Weighted cluster bounds for the spinless t–V model on a two-dimensional net with four-rings, 8-rings and five sites per cell at n = 2/5

Spinless fermions move on an infinite two-dimensional lattice with sites A, B, C, D and E in each cell. Each cell's bonds, with the far end's cell offset in brackets, are of four types:
  α: A–B, A–E, B–D, D–E
  β: A–C, C–D
  γ: C–C(0,1)
  δ: D–A(1,1)
Coordination numbers are 4 for A, C and D, and 2 for B and E.

  H = Σ_bonds [−t T_ij + V n_i n_j],

with T_ij = c†_i c_j + h.c. and n_i = c†_i c_i. Here t = 1 and V = 4. There are n = 2/5 fermions per site, or 2 per cell, and e is the ground-state energy per site. How well do clusters of 2 to 14 sites bound e from below?

Bounds are rounded outwards (lower ones down, upper ones up), and levels are rounded down unless marked “about”; a tiny safety margin can shift even round values. Gaps and percentages come from the printed numbers.

Single bonds. Sharing each site's terms equally among its bonds writes H − μ Σ n_i, with μ = −2.8, as a sum of two-site operators h.
  α, 4 per cell (1 = A, 2 = B): h = −T_12 + 4 n_1 n_2 + 0.7 n_1 + 1.4 n_2. With N = 0 to 2 fermions the lowest levels are 0, 1.05 − 0.05√449 ≥ −0.0095 and 6.1.
  β, 2 per cell (1 = A, 2 = C): h = −T_12 + 4 n_1 n_2 + 0.7(n_1 + n_2). The levels are 0, −0.3 and 5.4.
  γ, 1 per cell (1 = C, 2 = C): the same h as β.
  δ, 1 per cell (1 = D, 2 = A): the same h as β.
A cell has ⟨Σ n_i⟩ = 2, so e ≥ [4 × (−0.0095) + 2 × (−0.3) − 0.3 − 0.3 − 2.8 × 2]/5 = −1.3676.

Upper bounds come from trial states. Uncorrelated sites, filled at random, have energy 1.024. A Hartree–Fock state in a tripled cell (densities that differ by up to 0.72 on equivalent sites) gives e ≤ −0.3195. Separate strips holding 15/16 of the bonds, in matrix-product states of bond dimension 20, give e ≤ −0.2854. A gap is the distance from a lower bound to −0.3195, relative to the energy 1.024 + 0.3195 = 1.3435 gained over the uncorrelated sites.

Anderson's clusters. Averaging a ground state over the lattice's symmetries keeps its energy and gives equivalent terms equal means. The equivalent sites are A ~ D and B ~ E. So if a cluster operator h has the same total coefficient, for each type of term, as one cell of H − μ Σ n_i, then 5e − 2μ = ⟨h⟩, which is at least the lowest level λ of h over all sectors of particle number. Each bound has its own best μ, and a cluster's means refer to a mixture of the lowest states of h with the right density. Several clusters (I, II, …) may share h, and then their λ add. In equal sharing, each of them counts once for every symmetric copy that it has per cell. The table gives the lower bound on e when each total is shared equally, and when the shares are optimized. Sites are named by position, so B10 is site B of cell (1,0).
row | sites | shape | bonds | largest sector | equal weights | optimized | gap | seconds
(a) | A00 B00 C00; C00 D00 A11; A00 C00 C01 | path; path; path | 1α 1β; 1β 1δ; 1β 1γ | 3 | −1.2872 | −1.0948 | 58% | 0.1
(b) | A00 B00 C00; B00 D00 A11; A00 C00 C01 | path; path; path | 1α 1β; 1α 1δ; 1β 1γ | 3 | −1.1180 | −1.0094 | 51% | 0.1
(c) | B00 C00 D00 A11; A00 C00 D00 C01 | star; star | 1α 1β 1δ; 2β 1γ | 6 | −0.9837 | −0.8726 | 41% | 0.1
(d) | B00 C00 D00 C01 A11 | tree | 1α 1β 1γ 1δ | 10 | −0.9336 | −0.8180 | 37% | <0.1
(e) | A00 B00 C00 D00 C01 A11 | 4-ring, two dangling sites | 2α 2β 1γ 1δ | 20 | −0.7009 | −0.6604 | 25% | 0.1
(f) | B00 C00 D00 E00 C01 A11 | tree | 2α 1β 1γ 1δ | 20 | −0.6257 | −0.5796 | 19% | <0.1
(g) | A00 B00 C00 D00 E00 C01 A11 | three 4-rings, two dangling sites | 4α 2β 1γ 1δ | 35 | −0.5435 | −0.4478 | 9.5% | 0.2
(h) | A00 B00 C00 D00 E00 C01 D01 A11 | three 4-rings, three dangling sites | 4α 3β 1γ 1δ | 70 | −0.5787 | −0.4445 | 9.3% | 0.2
(i) | C00 A01 B01 C01 D01 E01 C02 A12 | three 4-rings, three dangling sites | 4α 2β 2γ 1δ | 70 | −0.4959 | −0.3926 | 5.4% | 0.2
(j) | A00 B00 C00 D00 E00 A01 C01 D01 A11 | three 4-rings, four dangling sites | 4α 4β 1γ 1δ | 126 | −0.5524 | −0.4427 | 9.2% | 0.2
(k) | D00 C10 A11 B11 C11 D11 E11 C12 A22 | three 4-rings, four dangling sites | 4α 2β 2γ 2δ | 126 | −0.4503 | −0.3886 | 5.1% | 0.2
(l) | A00 B00 C00 D00 E00 A01 B01 C01 D01 A11 | four 4-rings, one dangling site | 6α 4β 1γ 1δ | 252 | −0.5806 | −0.4418 | 9.1% | 0.6
(m) | B00 D00 C10 A11 B11 C11 D11 E11 C12 A22 | three 4-rings, five dangling sites | 5α 2β 2γ 2δ | 252 | −0.5361 | −0.3870 | 5.0% | 0.6
(n) | A00 B00 C00 D00 E00 A01 B01 C01 D01 E01 A11 A12 | six 4-rings, two dangling sites | 8α 4β 1γ 2δ | 924 | −0.4905 | −0.4355 | 8.6% | 1
(o) | A00 B00 C00 D00 E00 C10 A11 B11 C11 D11 E11 C12 | six 4-rings, two dangling sites | 8α 4β 2γ 1δ | 924 | −0.4594 | −0.3862 | 5.0% | 2
(p) | A00 B00 C00 D00 E00 A01 B01 C01 D01 E01 A11 C11 A12 C12 | six 4-rings, 8-ring | 8α 6β 2γ 2δ | 3432 | −0.4940 | −0.4355 | 8.6% | 6
(q) | D00 C10 A11 B11 C11 D11 E11 C12 A22 B22 C22 D22 E22 A33 | six 4-rings, four dangling sites | 8α 4β 2γ 3δ | 3432 | −0.4741 | −0.3783 | 4.4% | 6
With equal weights (h), (j), (l), (m), (n), (o), (p) and (q) each lose to some smaller cluster. Optimized, (g) with 7 sites beats every equal-weight row. At equal size, optimized (f) beats (e), (m) beats (l) and (q) beats (p) despite having fewer bonds.

Number the sites as listed, from 1. Row (a) has bonds α 12, β 13 in I, β 12, δ 23 in II and β 12, γ 23 in III. Its optimized weights, at μ = 0.86, round to
  h on I = −4 T_12 − 1.72 T_13 + 16 n_1 n_2 + 6.36 n_1 n_3 − 1.47 n_1 − 1.72 n_2 − 2.27 n_3.
  h on II = −0.28 T_12 − T_23 + 1.64 n_1 n_2 + 4 n_2 n_3 − 0.13 n_2 − 0.12 n_3 − 0.59 n_1.
  h on III = −T_23 + 4 n_2 n_3 + n_2 + n_3.
With 0, 1, 2, … fermions the lowest levels are about 0.00, −6.001, −6.003, 16.90 on I; 0.00, −1.193, −1.198, 4.80 on II; 0.000, 0.000, 0.000, 6.00 on III. The proved minima give e ≥ [−6.0029 − 1.1980 − 0.0001 + 0.86 × 2]/5 = −1.0962. A separate certificate, not shown, has less rounded coefficients, and its own minima over all particle numbers give −1.0948.

Row (e) has bonds α 12 24, β 13 34, γ 35, δ 46. Its optimized weights, at μ = 0.09, round to
  h = −1.35 T_12 − 2.65 T_24 − 0.51 T_13 − 1.49 T_34 − T_35 − T_46 + 3.97 n_1 n_2 + 12.03 n_2 n_4 + 3.18 n_1 n_3 + 4.82 n_3 n_4 + 4 n_3 n_5 + 4 n_4 n_6 − 1.05 n_1 + 1.22 n_4 − 0.35 n_6 − 0.18 n_2 − 0.67 n_3 + 0.58 n_5.
The levels are about 0.00, −3.40, −3.482, −3.485, 0.40, 8.28, 31.55. The proved minimum gives e ≥ [−3.4848 + 0.09 × 2]/5 ≥ −0.6610. A separate certificate with less rounded coefficients gives −0.6604.

Row (f) has bonds α 13 34, β 23, γ 25, δ 36. Its optimized weights, at μ = 1.09, round to
  h = −4(T_13 + T_34)/2 − 2 T_23 − T_25 − T_36 + 16(n_1 n_3 + n_3 n_4)/2 + 8 n_2 n_3 + 4 n_2 n_5 + 4 n_3 n_6 − 1.75 n_3 − 0.43 n_6 − 2.18(n_1 + n_4)/2 − 1.3 n_2 + 0.21 n_5.
The levels are about 0.00, −5.082, −5.082, −4.81, −5.067, −0.39, 26.55. The proved minimum gives e ≥ [−5.0822 + 1.09 × 2]/5 ≥ −0.5805. A separate certificate with less rounded coefficients gives −0.5796.

Row (k) has bonds α 34 37 46 67, β 35 56, γ 25 58, δ 13 69. In its certificate, at μ = 1.03, h is the sum over rows of the coefficient times the average of the operators.
operators | equal share | mean at equal shares (uncertified) | optimized coefficient, rounded
n_i on A and D, total −2.06:
  n_1, n_9 | 1/2 | 0.49 | −0.09
  n_3, n_6 | 1/2 | 0.30 | −1.97
n_i on C, total −1.03:
  n_2, n_8 | 2/3 | 0.92 | −0.35
  n_5 | 1/3 | 0.09 | −0.68
The terms that leave no choice add −4(T_34 + T_37 + T_46 + T_67)/4 − 2(T_35 + T_56)/2 − (T_25 + T_58)/2 − (T_13 + T_69)/2 + 16(n_3 n_4 + n_3 n_7 + n_4 n_6 + n_6 n_7)/4 + 8(n_3 n_5 + n_5 n_6)/2 + 4(n_2 n_5 + n_5 n_8)/2 + 4(n_1 n_3 + n_6 n_9)/2 − 2.06(n_4 + n_7)/2.
The levels are about 0.00, −3.46, −3.85, −4.005, −4.002, −3.968, −3.47, 0.09, 12.58, 26.85. The proved minimum gives e ≥ [−4.0049 + 1.03 × 2]/5 ≥ −0.3890. A separate certificate with less rounded coefficients gives −0.3886. Equal weights let ⟨n_2⟩ exceed ⟨n_5⟩ by 0.83, and the optimum brings both to about 0.36.

Reweighting (k) gains 0.0617, or 47% of its gap at equal weights.

The gap 0.0691 of (k) splits among the terms of H by the difference of their uncertified means:
term | coefficient per site | mean in the bound | in the best trial state | part of the gap
T_ij on α bonds | −0.8 | 0.3313 | 0.3394 | −0.0065
T_ij on β bonds | −0.4 | 0.1735 | 0.1290 | 0.0178
T_ij on γ bonds | −0.2 | 0.5137 | 0.4459 | 0.0136
T_ij on δ bonds | −0.2 | 0.3481 | 0.0453 | 0.0606
n_i n_j on α bonds | 3.2 | 0.0216 | 0.0175 | −0.0131
n_i n_j on β bonds | 1.6 | 0.0188 | 0.0159 | −0.0046
n_i n_j on γ bonds | 0.8 | 0.0107 | 0.0183 | 0.0061
n_i n_j on δ bonds | 0.8 | 0.0131 | 0.0072 | −0.0047
These approximate parts add up to 0.0692.

Result: −0.3783 ≤ e ≤ −0.3195, a gap of 4.4%. The lower bound comes from row (q), by a separate certificate that is not shown.